Bazley's projection for a perturbed oscillator in two dimensions

(a) A particle in two dimensions has H = −∇² + V with V = V₀ + P, V₀ = r² and P = 6/(r² + 1)² (ħ²/2m = 1). E₀ is its lowest energy with angular momentum ℓ = 3. Bound E₀ from below using only matrix elements of 1/P.
(b) As in (a), with P = 6/(r² + 2)².
(c) As in (a), with P = 6/(r² + 4)².

Bounds are rounded outwards (lower ones down, upper ones up). Gaps and percentages come from the rounded numbers as printed.

(a) Writing ψ = r³e^(3iθ)f(r) makes f a radial function in 8 dimensions, with ∇²f = f″ + 7f′/r and weight r⁷.

With V₀ alone the levels are eₙ = 4n + 8, so E₀ ≥ 8. As P > 0, Cauchy–Schwarz gives P ≥ Σ|φᵢ⟩(M⁻¹)ᵢⱼ⟨φⱼ| over the first few eigenfunctions, with Mᵢⱼ = (φᵢ, φⱼ/P). This leaves all other levels unmoved. Here 1/P = r⁴/6 + r²/3 + 1/6. In units of ‖φ₀‖², integrals are averages over e^(−r²), with ⟨rⁿ⁺²⟩/⟨rⁿ⟩ = (n + 8)/2.

Start with φ₀ = e^(−r²/2):
  M₀₀ = ⟨1/6 + r²/3 + r⁴/6⟩ = 1/6 + 4/3 + 10/3 = 29/6
The lowest level moves to 8 + 6/29 = 238/29, which is under e₁ = 12 and so bounds E₀.

Add φ₁ = (1 − r²/4)e^(−r²/2), of energy 12 and squared norm 1/4:
  M₀₁ = ⟨1/6 + 7r²/24 + r⁴/12 − r⁶/24⟩ = 1/6 + 7/6 + 5/3 − 5 = −2
  M₁₁ = ⟨1/6 + r²/4 + r⁴/96 − r⁶/16 + r⁸/96⟩ = 1/6 + 1 + 5/24 − 15/2 + 35/4 = 21/8
On this span the operator is diag(e) + M⁻¹diag(‖φ‖²) = [[1154/139, 8/139], [32/139, 5062/417]]. Its characteristic equation 417E² − 8524E + 42020 = 0 has no root below 8.298, which is under e₂ = 16 and so bounds E₀.

Upper bound. Take f = (1 + r²)φ with φ = e^(−2r²/3), where the prefactor cancels the denominator of P. Averaging over the normalized φ², ⟨rⁿ⁺²⟩/⟨rⁿ⟩ = 3(n + 8)/8, so ⟨r²⟩ = 3, ⟨r⁴⟩ = 45/4 and ⟨r⁶⟩ = 405/8. Then
  norm = ⟨r⁴ + 2r² + 1⟩ = 45/4 + 6 + 1 = 73/4
  kinetic = ⟨16r⁶/9 − 16r⁴/9 + 4r²/9⟩ = 90 − 20 + 4/3 = 214/3
  potential = ⟨r⁶ + 2r⁴ + r² + 6⟩ = 405/8 + 45/2 + 3 + 6 = 657/8
and E₀ ≤ (214/3 + 657/8)/(73/4) = 3683/438 < 8.409.

So 8.298 ≤ E₀ ≤ 8.409, a gap of 30% of the shift that P causes (0.364). Numerically (uncertified) E₀ ≈ 8.3643. On the same scale the lower bounds 8.000, 8.206 and 8.298 miss it by 100%, 43% and 18%, and the upper by 12%.

(b) With V₀ alone the levels are eₙ = 4n + 8, so E₀ ≥ 8. Here 1/P = r⁴/6 + 2r²/3 + 2/3.

Start with φ₀ = e^(−r²/2):
  M₀₀ = ⟨2/3 + 2r²/3 + r⁴/6⟩ = 2/3 + 8/3 + 10/3 = 20/3
The lowest level moves to 8 + 3/20 = 163/20, which is under e₁ = 12 and so bounds E₀.

Add φ₁ = (1 − r²/4)e^(−r²/2), of energy 12 and squared norm 1/4:
  M₀₁ = ⟨2/3 + r²/2 − r⁶/24⟩ = 2/3 + 2 − 5 = −7/3
  M₁₁ = ⟨2/3 + r²/3 − r⁴/8 − r⁶/24 + r⁸/96⟩ = 2/3 + 4/3 − 5/2 − 5 + 35/4 = 13/4
On this span the operator is diag(e) + M⁻¹diag(‖φ‖²) = [[4789/584, 21/584], [21/146, 1767/146]]. Its characteristic equation 584E² − 11857E + 57957 = 0 has no root below 8.199, which is under e₂ = 16 and so bounds E₀.

Upper bound. Take f = (2 + r²)φ with φ = e^(−2r²/3), where the prefactor cancels the denominator of P. Averaging over the normalized φ², ⟨rⁿ⁺²⟩/⟨rⁿ⟩ = 3(n + 8)/8, so ⟨r²⟩ = 3, ⟨r⁴⟩ = 45/4 and ⟨r⁶⟩ = 405/8. Then
  norm = ⟨r⁴ + 4r² + 4⟩ = 45/4 + 12 + 4 = 109/4
  kinetic = ⟨16r⁶/9 + 16r⁴/9 + 4r²/9⟩ = 90 + 20 + 4/3 = 334/3
  potential = ⟨r⁶ + 4r⁴ + 4r² + 6⟩ = 405/8 + 45 + 12 + 6 = 909/8
and E₀ ≤ (334/3 + 909/8)/(109/4) = 5399/654 < 8.256.

So 8.199 ≤ E₀ ≤ 8.256, a gap of 26% of the shift that P causes (0.222). Numerically (uncertified) E₀ ≈ 8.2220. On the same scale the lower bounds 8.000, 8.150 and 8.199 miss it by 100%, 32% and 10%, and the upper by 15%.

(c) With V₀ alone the levels are eₙ = 4n + 8, so E₀ ≥ 8. Here 1/P = r⁴/6 + 4r²/3 + 8/3.

Start with φ₀ = e^(−r²/2):
  M₀₀ = ⟨8/3 + 4r²/3 + r⁴/6⟩ = 8/3 + 16/3 + 10/3 = 34/3
The lowest level moves to 8 + 3/34 = 275/34, which is under e₁ = 12 and so bounds E₀.

Add φ₁ = (1 − r²/4)e^(−r²/2), of energy 12 and squared norm 1/4:
  M₀₁ = ⟨8/3 + 2r²/3 − r⁴/6 − r⁶/24⟩ = 8/3 + 8/3 − 10/3 − 5 = −3
  M₁₁ = ⟨8/3 − r⁴/3 + r⁸/96⟩ = 8/3 − 20/3 + 35/4 = 19/4
On this span the operator is diag(e) + M⁻¹diag(‖φ‖²) = [[4361/538, 9/538], [18/269, 3245/269]]. Its characteristic equation 538E² − 10851E + 52607 = 0 has no root below 8.1056, which is under e₂ = 16 and so bounds E₀.

Upper bound. Take f = (4 + r²)φ with φ = e^(−5r²/8), where the prefactor cancels the denominator of P. Averaging over the normalized φ², ⟨rⁿ⁺²⟩/⟨rⁿ⟩ = 2(n + 8)/5, so ⟨r²⟩ = 16/5, ⟨r⁴⟩ = 64/5 and ⟨r⁶⟩ = 1536/25. Then
  norm = ⟨r⁴ + 8r² + 16⟩ = 64/5 + 128/5 + 16 = 272/5
  kinetic = ⟨25r⁶/16 + 15r⁴/2 + 9r²⟩ = 96 + 96 + 144/5 = 1104/5
  potential = ⟨r⁶ + 8r⁴ + 16r² + 6⟩ = 1536/25 + 512/5 + 256/5 + 6 = 5526/25
and E₀ ≤ (1104/5 + 5526/25)/(272/5) = 5523/680 < 8.1221.

So 8.1056 ≤ E₀ ≤ 8.1221, a gap of 15% of the shift that P causes (0.110). Numerically (uncertified) E₀ ≈ 8.11013. On the same scale the lower bounds 8.0000, 8.0882 and 8.1056 miss it by 100%, 20% and 4.1%, and the upper by 11%.